# Bounds from the two-particle reduced Hamiltonian: 4 electrons in 6 orbitals of thionyl imide

Thionyl imide (HNOS, SMILES N=S=O). Bond lengths in Å: N–S 1.52; S–O 1.44. We keep 4 electrons in 6 localized RHF/6-31G orbitals, and freeze the other 28. Filled in the mean field: 1 = sp(S), 2 = π(N–S). Empty: 3 = π*(N–S–O), 4 = outer sp(S), 5 = outer π(N–S), 6 = outer π′(N–S). Outer orbitals lie beyond the valence shells. Only the repulsion integrals that round to at least 30 millihartree in size are kept, and the mean field of the others is included in h.

H = Σ h_pq E_pq + ½ Σ (pq|rs) (E_pq E_rs − δ_qr E_ps), where E_pq = a†_p↑ a_q↑ + a†_p↓ a_q↓. It is defined by these rounded integrals, in units of 5 millihartree, with h_pq = h_qp and (pq|rs) = (qp|rs) = (rs|pq). Any others are zero.
h11 = −411, h22 = −334, h33 = −273, h44 = −187, h55 = −107, h66 = −131, h14 = 41, h23 = 19, h25 = 36, h26 = −15, h35 = −16, h36 = 24, h56 = 45
(11|11) = 122, (11|22) = 71, (11|33) = 74, (11|44) = 85, (11|55) = 56, (11|66) = 64, (22|22) = 91, (22|33) = 83, (22|44) = 58, (22|55) = 82, (22|66) = 62, (33|33) = 85, (33|44) = 59, (33|55) = 75, (33|66) = 62, (44|44) = 70, (44|55) = 49, (44|66) = 55, (55|55) = 83, (55|66) = 56, (66|66) = 57
(12|12) = 7, (13|13) = 9, (14|14) = 13, (23|23) = 26, (25|25) = 12, (35|35) = 13, (36|36) = 8, (46|46) = 8, (56|56) = 10
(11|14) = −24, (11|23) = −19, (11|25) = −11, (11|26) = 8, (11|35) = 8, (11|36) = −10, (11|56) = −9, (22|14) = −9, (22|23) = 11, (22|25) = −14, (22|35) = −10, (22|36) = −14, (22|56) = 9, (33|14) = −10, (33|25) = −16, (33|35) = −7, (33|36) = −12, (33|56) = 6, (44|14) = −10, (44|23) = −11, (44|25) = −6, (44|56) = −6, (55|23) = 18, (55|25) = −12, (55|35) = −13, (55|36) = −12, (55|56) = 14, (66|25) = −7
(12|13) = −8, (13|46) = 6, (23|26) = −7, (23|35) = −15, (23|56) = 15, (25|35) = 7, (25|36) = 8, (26|35) = 6, (35|56) = −9

Proved bounds are rounded outwards, and the gaps between them come from the printed numbers. Means, estimates and other approximate numbers below are rounded one at a time, so a list of them can miss its exact total in the last digit, and one that shows as zero may just be small. The bounds and gains that are used to compare choices come from unrounded coefficients, so a proof with rounded ones can differ from them. Choices that are combined are tuned again together, so their gains do not simply add.

The aim is to bound the lowest energy E of 4 electrons from below, with a proof that diagonalizes only a two-particle matrix.

## A trial state

H is small enough to diagonalize numerically, so we use the ground state and its energy to choose a short trial state, allowing up to nine configurations and 36 determinants in all. For an upper bound, mix these configurations, where |20↑00↓⟩ means a†_1↑ a†_1↓ a†_3↑ a†_6↓ acting on the vacuum, and so on:
φ1 = |220000⟩
φ2 = |202000⟩
φ3 = |020200⟩
φ4 = |20↑00↓⟩ − |20↓00↑⟩
φ5 = |022000⟩
φ6 = |200020⟩
The determinant |220000⟩ has the energy −2·411 − 2·334 + 122 + 91 + 4·71 − 2·7 = −1007. By the Slater–Condon rules, the lower triangle of ⟨φi|H + 1007|φj⟩ is
φ1: 0
φ2: 26, 124
φ3: 13, 0, 358
φ4: −14, −16, 0, 480
φ5: 9, 7, 0, 0, 249
φ6: 12, 13, 0, −18, 0, 400
Take ψ = 50 φ1 − 10 φ2 − 2 φ3 + φ4 − φ5 − φ6. Then ⟨ψ|H + 1007|ψ⟩ = −16383 and ⟨ψ|ψ⟩ = 2608, so E ≤ −1007 − 16383/2608 ≤ −1013.28.

## Putting every pair in the lowest pair state

Each of N particles belongs to N − 1 pairs, so H is the sum over all pairs of M/(N − 1), where M = h(1) + h(2) + (N − 1) v(1, 2) is Coleman's reduced Hamiltonian for two particles, and v is the repulsion. If M's lowest eigenvalue is m, then M − m is a sum of projectors on pair states, each of which contributes the square of an operator that removes a pair. There are N(N − 1)/2 pairs, so E ≥ N m/2.

Write s12 for the singlet pair state of orbitals 1 and 2, t12 for their triplets, and so on. The diagonal of M is 2 h_pp + (N − 1)(pp|pp) for s_pp, and h_pp + h_qq + (N − 1)((pp|qq) ± (pq|pq)) for s_pq and t_pq. All eigenvalues below include the off-diagonal elements too, and were bounded in exact arithmetic.

With N = 4 electrons, the diagonal is
s11 −456, s12 −511, s13 −435, s14 −304, s15 −350, s16 −350, s22 −395, s23 −280, s24 −347, s25 −159, s26 −279, s33 −291, s34 −283, s35 −116, s36 −194, s44 −164, s45 −147, s46 −129, s55 35, s56 −40, s66 −91
t12 −553, t13 −489, t14 −382, t15 −350, t16 −350, t23 −436, t24 −347, t25 −231, t26 −279, t34 −283, t35 −194, t36 −242, t45 −147, t46 −177, t56 −100
Its lowest singlet and triplet eigenvalues are at least −546.92 and −557.24, so E ≥ −2·557.24 = −1114.48.

The same can be done with the 8 holes. The completely filled state has the energy 1374. Holes repel each other as electrons do, and their one-particle matrix is minus the Fock matrix of that state, h′_pq = −h_pq − Σ_r (2 (pq|rr) − (pr|rq)):
h′11 = −382, h′22 = −424, h′33 = −462, h′44 = −474, h′55 = −577, h′66 = −498, h′14 = 31, h′23 = −7, h′25 = 55, h′26 = −1, h′35 = 40, h′36 = 44, h′56 = −59

With N = 8 holes, the diagonal is
s11 90, s12 −260, s13 −263, s14 −170, s15 −567, s16 −432, s22 −211, s23 −123, s24 −492, s25 −343, s26 −488, s33 −329, s34 −523, s35 −423, s36 −470, s44 −458, s45 −708, s46 −531, s55 −573, s56 −613, s66 −597
t12 −358, t13 −389, t14 −352, t15 −567, t16 −432, t23 −487, t24 −492, t25 −511, t26 −488, t34 −523, t35 −605, t36 −582, t45 −708, t46 −643, t56 −753
Its lowest singlet and triplet eigenvalues are at least −782 and −804.5, so E ≥ 1374 − 4·804.5 = −1844.

Electrons do better, so go on with electrons. The bound is still about 101.2 below the upper bound.

## Limits on how the pairs can be distributed

From now on let s12 and t12 also stand for the mean numbers of electron pairs in those states, and n1 for the mean number of electrons in orbital 1. Counting pairs gives 3 n1 = 2 s11 + Σ_q (s1q + t1q), over q ≠ 1. The bound lets all 6 pairs sit in one state, which fermions can't do. None of these quantities can be negative:
- 3 − Σ s, summed over all singlet states, which is half the excess of the total spin squared over its least value.
- 1 − n_p + s_pp, 2 − n_p − n_q + 2 s_pq and 6 − 3 n_p − 3 n_q + 2 t_pq, from squaring the operators that add a pair of electrons (the Q condition).
- n_p − 2 s_pp, n_p + s_pq − t_pq and 3 n_p − 3 s_pq − t_pq, from squaring the operators that flip a spin in p, or move a particle from p to q without or with a spin matrix (the G condition).
Subtracting any positive multiples of them from H only lowers it, and changes only the diagonal of M and a constant. Subtracting x s_pq or x t_pq lowers that element by 3x, and subtracting x n_p lowers each element by x for each of its particles in p.

Optimizing all 103 quantities together shows that they could raise the bound to about −1064.01 (computed, not proved), and we look for a short proof that comes close to that. We add a few quantities at a time, and stop when the rest would close little of the gap to the upper bound.

## Round 1

The bound so far would be reached by about these numbers of pairs, after sharing out any under 0.1 among the rest:
t12 = 5.75, t13 = 0.25
They imply n ≈ (2.00, 1.92, 0.08, 0.00, 0.00, 0.00), against (2.00, 1.92, 0.08, 0.00, 0.00, 0.00) in ψ. By itself a quantity can help only if it is negative for these numbers, and it can be used most heavily if it is nearly zero in ψ. Each table has a selection of the quantities not yet subtracted. Of those that are clearly negative, it has up to seven that are most negative compared with their effect on M, and any with Σ s. Of those that are clearly positive, it has the one that is smallest in ψ. The last column is what each quantity would add alone, with the best multiples (computed, not proved).

| quantity | for these numbers | in ψ | gain |
| --- | --- | --- | --- |
| 3 − Σ s | 3.00 | 0.00 | 0.0 |
| 1 − n1 + s11 | −1.00 | 0.00 | 36.1 |
| 1 − n2 + s22 | −0.92 | 0.04 | 39.9 |
| 2 − n1 − n2 + 2 s12 | −1.92 | 0.00 | 4.1 |
| n1 + s12 − t12 | −3.75 | 0.08 | 7.4 |
| n2 + s12 − t12 | −3.83 | 0.00 | 7.9 |
| 2 − n1 − n3 + 2 s13 | −0.08 | 0.00 | 0.5 |
| n3 + s13 − t13 | −0.17 | 0.00 | 1.1 |

Optimizing these together, and leaving out those that add little, leads us to subtract
17.9(1 − n1 + s11) + 29.6(1 − n2 + s22) + 0.9(n2 + s12 − t12)

This leaves the constant 47.5 to pay, and the diagonal of M becomes
s11 −473.9, s12 −467.1, s13 −417.1, s14 −286.1, s15 −332.1, s16 −332.1, s22 −426.4, s23 −251.3, s24 −318.3, s25 −130.3, s26 −250.3, s33 −291, s34 −283, s35 −116, s36 −194, s44 −164, s45 −147, s46 −129, s55 35, s56 −40, s66 −91
t12 −503.7, t13 −471.1, t14 −364.1, t15 −332.1, t16 −332.1, t23 −407.3, t24 −318.3, t25 −202.3, t26 −250.3, t34 −283, t35 −194, t36 −242, t45 −147, t46 −177, t56 −100
Its lowest singlet and triplet eigenvalues are at least −510.3 and −510.3, so E ≥ −2·510.3 − 47.5 = −1068.1.

## Where the slack is

As we saw, all the quantities together give about −1064.01. They only change the diagonal of M. The full D, Q and G conditions, whose squares also mix different orbitals, would give about −1013.70 with the same limit on the spin (both computed, not proved).

The lower bound is at most 54.82 below the upper bound. Evaluating each nonnegative part in ψ shows where that slack lies.

| part | slack |
| --- | --- |
| 17.9(1 − n1 + s11) | 0.03 |
| 29.6(1 − n2 + s22) | 1.17 |
| 0.9(n2 + s12 − t12) | 0.00 |
| the pairs above the lowest eigenvalue of M | 53.61 |
| rounding of the total and of the rows above | 0.01 |

## Result

So −1068.10 ≤ E ≤ −1013.28 is proved for this Hamiltonian. The window is 54.82 wide (about 274 millihartree). Diagonalizing in floating point gives E ≈ −1013.63, which isn't part of the proof.

# The same method for 8 electrons in 6 orbitals of the molecule O=C1NO1

The molecule CHNO₂ (SMILES O=C1NO1, with its heavy atoms numbered from the left). Bond lengths in Å: N–O4 1.49; N–H 1.02. We keep 8 electrons in 6 localized RHF/6-31G orbitals, and freeze the other 22. Filled in the mean field: 1 = σ(N–H), 2 = σ(N–O4), 3 = sp(N), 4 = p(O4). Empty: 5 = σ*(N–O4), 6 = σ*(N–H). Only the repulsion integrals that round to at least 20 millihartree in size are kept, and the mean field of the others is included in h.

H = Σ h_pq E_pq + ½ Σ (pq|rs) (E_pq E_rs − δ_qr E_ps), where E_pq = a†_p↑ a_q↑ + a†_p↓ a_q↓. It is defined by these rounded integrals, in units of 5 millihartree, with h_pq = h_qp and (pq|rs) = (qp|rs) = (rs|pq). Any others are zero.
h11 = −833, h22 = −887, h33 = −783, h44 = −732, h55 = −768, h66 = −591, h12 = −28, h13 = −38, h14 = 10, h15 = −23, h16 = −114, h23 = −26, h24 = −1, h25 = −29, h26 = −8, h34 = −15, h35 = −25, h36 = −14, h46 = −6, h56 = 5
(11|11) = 155, (11|22) = 87, (11|33) = 104, (11|44) = 58, (11|55) = 99, (11|66) = 135, (22|22) = 135, (22|33) = 92, (22|44) = 114, (22|55) = 127, (22|66) = 79, (33|33) = 154, (33|44) = 60, (33|55) = 108, (33|66) = 96, (44|44) = 150, (44|55) = 104, (44|66) = 54, (55|55) = 132, (55|66) = 89, (66|66) = 132
(12|12) = 4, (13|13) = 6, (15|15) = 7, (16|16) = 34, (23|23) = 5, (24|24) = 6, (25|25) = 40, (35|35) = 10, (36|36) = 6, (45|45) = 4, (56|56) = 4
(11|13) = 4, (11|16) = 12, (11|25) = 28, (11|26) = 4, (11|35) = −4, (11|36) = 7, (22|12) = 6, (22|15) = 7, (22|16) = 18, (22|23) = 5, (22|25) = −10, (22|35) = 9, (33|13) = 6, (33|16) = 28, (33|23) = 4, (33|25) = 31, (33|56) = −7, (44|15) = 5, (44|16) = 7, (44|25) = −35, (44|35) = 7, (44|46) = 6, (55|12) = 4, (55|15) = 4, (55|16) = 25, (55|25) = 4, (55|35) = 6, (66|25) = 24, (66|26) = 4, (66|36) = 6
(12|15) = 5, (13|36) = 5, (15|35) = 4, (15|56) = 5, (16|25) = 11, (23|35) = 7, (24|45) = −5

The aim is to bound the lowest energy E of 8 electrons from below, with a proof that diagonalizes only a two-particle matrix.

## A trial state

H is small enough to diagonalize numerically, so we use the ground state and its energy to choose a short trial state, allowing up to nine configurations and 36 determinants in all. For an upper bound, mix these configurations, where |2↑↓220⟩ means a†_1↑ a†_1↓ a†_2↑ a†_3↓ a†_4↑ a†_4↓ a†_5↑ a†_5↓ acting on the vacuum, and so on:
φ1 = |222200⟩
φ2 = |202220⟩
φ3 = |022202⟩
φ4 = |↑↑22↓↓⟩ − |↑↓22↑↓⟩ − |↓↑22↓↑⟩ + |↓↓22↑↑⟩
φ5 = |220220⟩
φ6 = |2↑↓220⟩ − |2↓↑220⟩
φ7 = |002222⟩
φ8 = |022220⟩
φ9 = |220202⟩
The determinant |222200⟩ has the energy −2·833 − 2·887 − 2·783 − 2·732 + 155 + 135 + 154 + 150 + 4·87 + 4·104 + 4·58 + 4·92 + 4·114 + 4·60 − 2·4 − 2·6 − 2·5 − 2·6 = −3858. By the Slater–Condon rules, the lower triangle of ⟨φi|H + 3858|φj⟩ is
φ1: 0
φ2: 40, 295
φ3: 34, 0, 389
φ4: 44, 44, 44, 1594
φ5: 10, 5, 0, 0, 224
φ6: 0, −44, 0, 0, −42, 424
φ7: 0, 34, 40, 44, 0, 0, 674
φ8: 7, 4, 4, 0, 6, 0, 0, 379
φ9: 6, 0, 6, 0, 4, 0, 0, 0, 364
Take ψ = 50 φ1 − 7 φ2 − 4 φ3 − φ4 − 2 φ5 − φ6 + φ7 − φ8 − φ9. Then ⟨ψ|H + 3858|ψ⟩ = −24674 and ⟨ψ|ψ⟩ = 2578, so E ≤ −3858 − 24674/2578 ≤ −3867.57.

## Putting every pair in the lowest pair state

All eigenvalues below include the off-diagonal elements too, and were bounded in exact arithmetic.

With N = 8 electrons, the diagonal is
s11 −581, s12 −1083, s13 −846, s14 −1159, s15 −859, s16 −241, s22 −829, s23 −991, s24 −779, s25 −486, s26 −925, s33 −488, s34 −1095, s35 −725, s36 −660, s44 −414, s45 −744, s46 −945, s55 −612, s56 −708, s66 −258
t12 −1139, t13 −930, t14 −1159, t15 −957, t16 −717, t23 −1061, t24 −863, t25 −1046, t26 −925, t34 −1095, t35 −865, t36 −744, t45 −800, t46 −945, t56 −764
Its lowest singlet and triplet eigenvalues are at least −1226.19 and −1246.56, so E ≥ −4·1246.56 = −4986.24.

The same can be done with the 4 holes. The completely filled state has the energy −2958. Holes repel each other as electrons do, and their one-particle matrix is minus the Fock matrix of that state, h′_pq = −h_pq − Σ_r (2 (pq|rr) − (pr|rq)):
h′11 = −237, h′22 = −191, h′33 = −264, h′44 = −188, h′55 = −353, h′66 = −403, h′12 = 14, h′13 = 32, h′14 = −10, h′15 = −5, h′16 = −44, h′23 = 17, h′24 = 1, h′25 = −54, h′26 = −4, h′34 = 15, h′35 = −5, h′36 = −6, h′56 = 9

With N = 4 holes, the diagonal is
s11 −9, s12 −155, s13 −171, s14 −251, s15 −272, s16 −133, s22 23, s23 −164, s24 −19, s25 −43, s26 −357, s33 −66, s34 −272, s35 −263, s36 −361, s44 74, s45 −217, s46 −429, s55 −310, s56 −477, s66 −410
t12 −179, t13 −207, t14 −251, t15 −314, t16 −337, t23 −194, t24 −55, t25 −283, t26 −357, t34 −272, t35 −323, t36 −397, t45 −241, t46 −429, t56 −501
Its lowest singlet and triplet eigenvalues are at least −494.56 and −507.63, so E ≥ −2958 − 2·507.63 = −3973.26.

Holes do better, so go on with holes. The bound is still about 105.7 below the upper bound.

## Limits on how the pairs can be distributed

From now on let s12 and t12 also stand for the mean numbers of hole pairs in those states, and n1 for the mean number of holes in orbital 1. Counting pairs gives 3 n1 = 2 s11 + Σ_q (s1q + t1q), over q ≠ 1. None of these quantities can be negative:
- 3 − Σ s, summed over all singlet states, which is half the excess of the total spin squared over its least value.
- 1 − n_p + s_pp, 2 − n_p − n_q + 2 s_pq and 6 − 3 n_p − 3 n_q + 2 t_pq, from squaring the operators that add a pair of holes (the D condition).
- n_p − 2 s_pp, n_p + s_pq − t_pq and 3 n_p − 3 s_pq − t_pq, from squaring the operators that flip a spin in p, or move a particle from p to q without or with a spin matrix (the G condition).
Subtracting x s_pq or x t_pq lowers that element by 3x, and subtracting x n_p lowers each element by x for each of its particles in p.

Optimizing all 103 quantities together shows that they could raise the bound to about −3911.02 (computed, not proved), and we look for a short proof that comes close to that.

## Round 1

The bound so far would be reached by about these numbers of pairs, after sharing out any under 0.1 among the rest:
t56 = 6
They imply n ≈ (0.00, 0.00, 0.00, 0.00, 2.00, 2.00), against (0.02, 0.04, 0.00, 0.00, 1.95, 1.98) in ψ. The last column is what each quantity would add alone, with the best multiples (computed, not proved).

| quantity | for these numbers | in ψ | gain |
| --- | --- | --- | --- |
| 3 − Σ s | 3.00 | 0.00 | 0.0 |
| 1 − n5 + s55 | −1.00 | 0.02 | 42.5 |
| 1 − n6 + s66 | −1.00 | 0.01 | 24.6 |
| 2 − n5 − n6 + 2 s56 | −2.00 | 0.00 | 4.7 |
| n5 + s56 − t56 | −4.00 | 0.01 | 9.1 |
| n6 + s56 − t56 | −4.00 | 0.04 | 9.0 |

Optimizing these together, and leaving out those that add little, leads us to subtract
6.2(3 − Σ s) + 56.8(1 − n5 + s55) + 4.1(n5 + s56 − t56)

This leaves the constant 75.4 to pay, and the diagonal of M becomes
s11 9.6, s12 −136.4, s13 −152.4, s14 −232.4, s15 −200.7, s16 −114.4, s22 41.6, s23 −145.4, s24 −0.4, s25 28.3, s26 −338.4, s33 −47.4, s34 −253.4, s35 −191.7, s36 −342.4, s44 92.6, s45 −145.7, s46 −410.4, s55 −356.4, s56 −418, s66 −391.4
t12 −179, t13 −207, t14 −251, t15 −261.3, t16 −337, t23 −194, t24 −55, t25 −230.3, t26 −357, t34 −272, t35 −270.3, t36 −397, t45 −188.3, t46 −429, t56 −436
Its lowest singlet and triplet eigenvalues are at least −446.34 and −446.34, so E ≥ −2958 − 2·446.34 − 75.4 = −3926.08.

## Round 2

The bound so far would be reached by about these numbers of pairs, after sharing out any under 0.1 among the rest:
s36 = 0.24, s56 = 1.04, s66 = 1.59, t26 = 0.11, t36 = 0.38, t46 = 0.53, t56 = 2.11
They imply n ≈ (0.00, 0.04, 0.21, 0.18, 1.05, 2.53).

| quantity | for these numbers | in ψ | gain |
| --- | --- | --- | --- |
| n4 − 2 s44 | 0.18 | 0.00 | 0.0 |
| n6 − 2 s66 | −0.65 | 0.00 | 1.3 |
| 6 − 3 n1 − 3 n6 + 2 t16 | −1.59 | 0.00 | 10.4 |
| 6 − 3 n2 − 3 n6 + 2 t26 | −1.48 | 0.04 | 8.2 |
| 6 − 3 n3 − 3 n6 + 2 t36 | −1.45 | 0.04 | 5.9 |
| 2 − n4 − n6 + 2 s46 | −0.71 | 0.02 | 0.9 |
| 6 − 3 n4 − 3 n6 + 2 t46 | −1.06 | 0.05 | 3.3 |
| 3 n5 − 3 s56 − t56 | −2.08 | 0.04 | 13.7 |

Optimizing these together with the ones subtracted earlier, and leaving out those that add little, leads us to subtract, in all,
22.3(1 − n5 + s55) + 10.5(n5 + s56 − t56) + 10.2(3 n5 − 3 s56 − t56)

This leaves the constant 22.3 to pay, and the diagonal of M becomes
s11 −9, s12 −155, s13 −171, s14 −251, s15 −290.8, s16 −133, s22 23, s23 −164, s24 −19, s25 −61.8, s26 −357, s33 −66, s34 −272, s35 −281.8, s36 −361, s44 74, s45 −235.8, s46 −429, s55 −414.5, s56 −435.5, s66 −410
t12 −179, t13 −207, t14 −251, t15 −332.8, t16 −337, t23 −194, t24 −55, t25 −301.8, t26 −357, t34 −272, t35 −341.8, t36 −397, t45 −259.8, t46 −429, t56 −457.7
Its lowest singlet and triplet eigenvalues are at least −466.07 and −466.09, so E ≥ −2958 − 2·466.09 − 22.3 = −3912.48.

## Where the slack is

As we saw, all the quantities together give about −3911.02. They only change the diagonal of M. The full D, Q and G conditions, whose squares also mix different orbitals, would give about −3868.45 with the same limit on the spin (both computed, not proved).

The lower bound is at most 44.91 below the upper bound.

| part | slack |
| --- | --- |
| 22.3(1 − n5 + s55) | 0.49 |
| 10.5(n5 + s56 − t56) | 0.15 |
| 10.2(3 n5 − 3 s56 − t56) | 0.43 |
| the pairs above the lowest eigenvalue of M | 43.84 |

## Result

So −3912.48 ≤ E ≤ −3867.57 is proved for this Hamiltonian. The window is 44.91 wide (about 225 millihartree). Diagonalizing in floating point gives E ≈ −3868.01, which isn't part of the proof.